Necessary and sufficient conditions for the well (1 − r)²e^(−r) to bind

In the continuum in three dimensions, H = −∇² − g v(r) (ħ = 1, mass ½), with v(r) = (1 − r)²e^(−r). For angular momenta ℓ = 0, 1, 3, 4, 6, 7 and 12, bound the coupling at which the first bound state appears.

Bounds and their coefficients are rounded outwards (lower bounds down, sufficient couplings up). The table of lower bounds and the errors come from the printed numbers.

With t = ln r and λ = ℓ + ½, a sector binds exactly when some w(t), which stands for √r times the radial function, has ∫(w′² + λ²w²) dt < g∫q w² dt, where q = r²v. Hölder's inequality and the sharp Sobolev inequality on the line then require g^p I(p) ≥ C(2λ)^(2p−1), with I(p) = ∫q^p dt and C = p^p Γ(p)²/((p − 1)^(p−1) Γ(2p)) (Glaser–Martin–Grosse–Thirring). p = 1 is Bargmann's condition.

I(1) = ∫ [(r − 2r² + r³)e^(−r)] dr = 1 − 4 + 6 = 3, so g ≥ 2λ/3
I(2) = ∫ [(r³ − 4r⁴ + 6r⁵ − 4r⁶ + r⁷)e^(−2r)] dr = 3/8 − 3 + 45/4 − 45/2 + 315/16 = 93/16 = 5.8125, so g ≥ 0.95789λ^(3/2)
I(3) = ∫ [(r⁵ − 6r⁶ + 15r⁷ − 20r⁸ + 15r⁹ − 6r¹⁰ + r¹¹)e^(−3r)] dr = 40/243 − 160/81 + 2800/243 − 89600/2187 + 22400/243 − 89600/729 + 492800/6561 = 86120/6561 ≈ 13.12605, so g ≥ 0.81858λ^(5/3)
I(4) = ∫ [(r⁷ − 8r⁸ + 28r⁹ − 56r¹⁰ + 70r¹¹ − 56r¹² + 28r¹³ − 8r¹⁴ + r¹⁵)e^(−4r)] dr = 65827755/2097152 ≈ 31.3891, so g ≥ 0.72492λ^(7/4)
I(6) = ∫ [(r¹¹ − 12r¹² + 66r¹³ − 220r¹⁴ + 495r¹⁵ − 792r¹⁶ + 924r¹⁷ − 792r¹⁸ + 495r¹⁹ − 220r²⁰ + 66r²¹ − 12r²² + r²³)e^(−6r)] dr ≈ 195.096, so g ≥ 0.61952λ^(11/6)
p → ∞ is Hardy's bound. q peaks at r ≈ 4.56, where dq/dr = r(2 − 7r + 6r² − r³)e^(−r) vanishes, and q ≤ 2.7571 gives g ≥ 0.36269λ².

The resulting lower bounds on g are:
ℓ | p = 1 | 2 | 3 | 4 | 6 | ∞
0 | 0.333 | 0.338 | 0.257 | 0.215 | 0.173 | 0.0906
1 | 1.00 | 1.759 | 1.60 | 1.47 | 1.30 | 0.816
3 | 2.33 | 6.27 | 6.6045 | 6.49 | 6.15 | 4.44
4 | 3.00 | 9.14 | 10.040 | 10.078 | 9.76 | 7.34
6 | 4.33 | 15.8 | 18.53 | 19.181 | 19.16 | 15.3
7 | 5.00 | 19.6 | 23.5 | 24.64 | 24.907 | 20.4
12 | 8.33 | 42.3 | 55.1 | 60.2 | 63.54 | 56.6

Martin's s-wave condition is g² ∫v dr ∫r²v dr ≥ 1. Here ∫v dr = 1 − 2 + 2 = 1 and ∫r²v dr = 2 − 12 + 24 = 14, so g ≥ 0.267.

Any trial w gives a sufficient coupling, the left side's integral over the right's. Calogero's has a kink at r = R, and the Sobolev optimizers are smooth.
ℓ = 0: √min(r/R, R/r) with R = 4.4 gives 1/2.1714, or 0.461. √sech(ln(r/4.4)) gives (3π/8)/2.73807, or 0.4303.
ℓ = 1: min(r/R, R/r)^(3/2) with R = 4.5 gives 3/1.3462, or 2.23. sech(3 ln(r/4.4)/2) gives 4/2.24373, or 1.7828.
ℓ = 3: min(r/R, R/r)^(7/2) with R = 4.5 gives 7/0.72082, or 9.72. sech²(7 ln(r/4.5)/4) gives (56/5)/1.69380, or 6.6124.
ℓ = 4: min(r/R, R/r)^(9/2) with R = 4.5 gives 9/0.57843, or 15.6. sech³(3 ln(r/4.5)/2) gives (576/35)/1.62451, or 10.131.
ℓ = 6: min(r/R, R/r)^(13/2) with R = 4.6 gives 13/0.41180, or 31.6. sech³(13 ln(r/4.5)/6) gives (832/35)/1.22873, or 19.347.
ℓ = 7: min(r/R, R/r)^(15/2) with R = 4.6 gives 15/0.35939, or 41.8. sech⁵(3 ln(r/4.5)/2) gives (2560/77)/1.33122, or 24.975.
ℓ = 12: min(r/R, R/r)^(25/2) with R = 4.6 gives 25/0.21869, or 114.4. sech⁸(25 ln(r/4.5)/16) gives (163840/2431)/1.04992, or 64.192.

A validated node count gives the true thresholds, and relative errors are measured from the middle of its interval. The table has them for the better upper bound and for the best finite p above. Its last columns share out the latter's loss, unless that is negligible, between the two inequalities, in the true state (uncertified).
ℓ | between | upper bound's error | p | its error | Hölder's share | Sobolev's
0 | 0.42037 and 0.42038 | 2.4% | 2 | 20% | 72% | 28%
1 | 1.77506 and 1.77507 | 0.44% | 2 | 0.91% | 71% | 29%
3 | 6.61054 and 6.61055 | 0.028% | 3 | 0.091% | 81% | 19%
4 | 10.1081 and 10.1082 | 0.23% | 4 | 0.30% | 60% | 40%
6 | 19.2740 and 19.2741 | 0.38% | 4 | 0.48% | 54% | 46%
7 | 24.9436 and 24.9437 | 0.13% | 6 | 0.15% | 56% | 44%
12 | 64.1672 and 64.1673 | 0.039% | 6 | 0.98% | 52% | 48%